A particle on a tree of six sites with two leads

A particle hops with amplitude −1 along the bonds 1–2, 2–3, 2–4, 4–5, 4–6, and along semi-infinite chains: one at site 4 and one at site 6. The graph's sites have energies ε, and the chains' sites 0. Is the bottom of the spectrum, E₀, a bound state below the band edge −2?
  (a) ε = (0, −1, 0, −1, 0, −1)
  (b) ε = (0, 1, 1, 1, 0, 0)
  (c) ε = (0, 0, 0, 0, 0, 1)
  (d) ε = (0, 0, 0, 0, 1, 0)

Bounds are rounded outwards (lower ones down, upper ones up). Percentages come from the rounded numbers as printed.

(a) No hopping is positive, so for any positive ψ, H minus the ratios Hψ/ψ is a sum of squares. The least ratio is therefore a lower bound, even if ψ is not normalizable. Let ψ change by a factor x with each step out along a chain, where the ratio is then −x − 1/x. With x = 3/8 and ψ = (6, 18, 6, 25, 9, 15), Hψ on the graph is
  −18, −18 − 6 − 6 − 25 = −55, −18, −25 − 18 − 9 − 15 − 75/8 = −611/8, −25, −15 − 25 − 45/8 = −365/8
The least ratio is −55/18 there and −73/24 outside, so E₀ ≥ −55/18 ≥ −3.0556.

For an upper bound, take x = 3/8 and ψ = (2, 6, 2, 8, 3, 5). A chain at site i has the amplitudes ψᵢx, ψᵢx², …, which add ψᵢ²x²/(1 − x²) to the squared norm and −2ψᵢ²x/(1 − x²) to the energy. Over the chains Σψᵢ² = 89, so ⟨H⟩ = [−2(12 + 12 + 48 + 24 + 40) − 36 − 64 − 25 − 89·(48/55)]/[142 + 89·(9/55)] ≤ −3.0318. As that is below −2, the particle binds.

Hence −3.0556 ≤ E₀ ≤ −3.0318, a gap of 2.3% of the trial state's binding energy (3.0318 − 2 = 1.0318). Numerically (uncertified) E₀ ≈ −3.0351, so the lower bound has 86% of the slack.

(b) With x = 1 and ψ = (1, 2, 1, 4, 2, 4), Hψ is
  −2, 2 − 1 − 1 − 4 = −4, 1 − 2 = −1, 4 − 2 − 2 − 4 − 4 = −8, −4, −4 − 4 = −8
The least ratio is −2 there and −2 outside, so E₀ ≥ −2. So nothing binds below the band. Long waves on a chain approach −2, so E₀ = −2.

(c) With x = 5/8 and ψ = (9, 20, 9, 26, 12, 10), Hψ is
  −20, −9 − 9 − 26 = −44, −20, −20 − 12 − 10 − 65/4 = −233/4, −26, 10 − 26 − 25/4 = −89/4
The least ratio is −233/104 there and −89/40 outside, so E₀ ≥ −233/104 ≥ −2.2404.

For an upper bound, take x = 5/8 and ψ = (3, 6, 3, 8, 4, 3). Over the chains Σψᵢ² = 73, so ⟨H⟩ = [−2(18 + 18 + 48 + 32 + 24) + 9 − 73·(80/39)]/[143 + 73·(25/39)] ≤ −2.2168. As that is below −2, the particle binds.

Hence −2.2404 ≤ E₀ ≤ −2.2168, a gap of 11% of the trial state's binding energy (2.2168 − 2 = 0.2168). Numerically E₀ ≈ −2.2209, so the lower bound has 83% of the slack.

(d) With x = 3/5 and ψ = (5, 11, 5, 15, 5, 9), Hψ is
  −11, −5 − 5 − 15 = −25, −11, −11 − 5 − 9 − 9 = −34, 5 − 15 = −10, −15 − 27/5 = −102/5
The least ratio is −25/11 there and −34/15 outside, so E₀ ≥ −25/11 ≥ −2.2728.

For an upper bound, take x = 3/5 and ψ = (2, 5, 2, 7, 2, 4). Over the chains Σψᵢ² = 65, so ⟨H⟩ = [−2(10 + 10 + 35 + 14 + 28) + 4 − 65·(15/8)]/[102 + 65·(9/16)] = −4990/2217 ≤ −2.2507. As that is below −2, the particle binds.

Hence −2.2728 ≤ E₀ ≤ −2.2507, a gap of 8.8% of the trial state's binding energy (2.2507 − 2 = 0.2507). Numerically E₀ ≈ −2.2538, so the lower bound has 86% of the slack.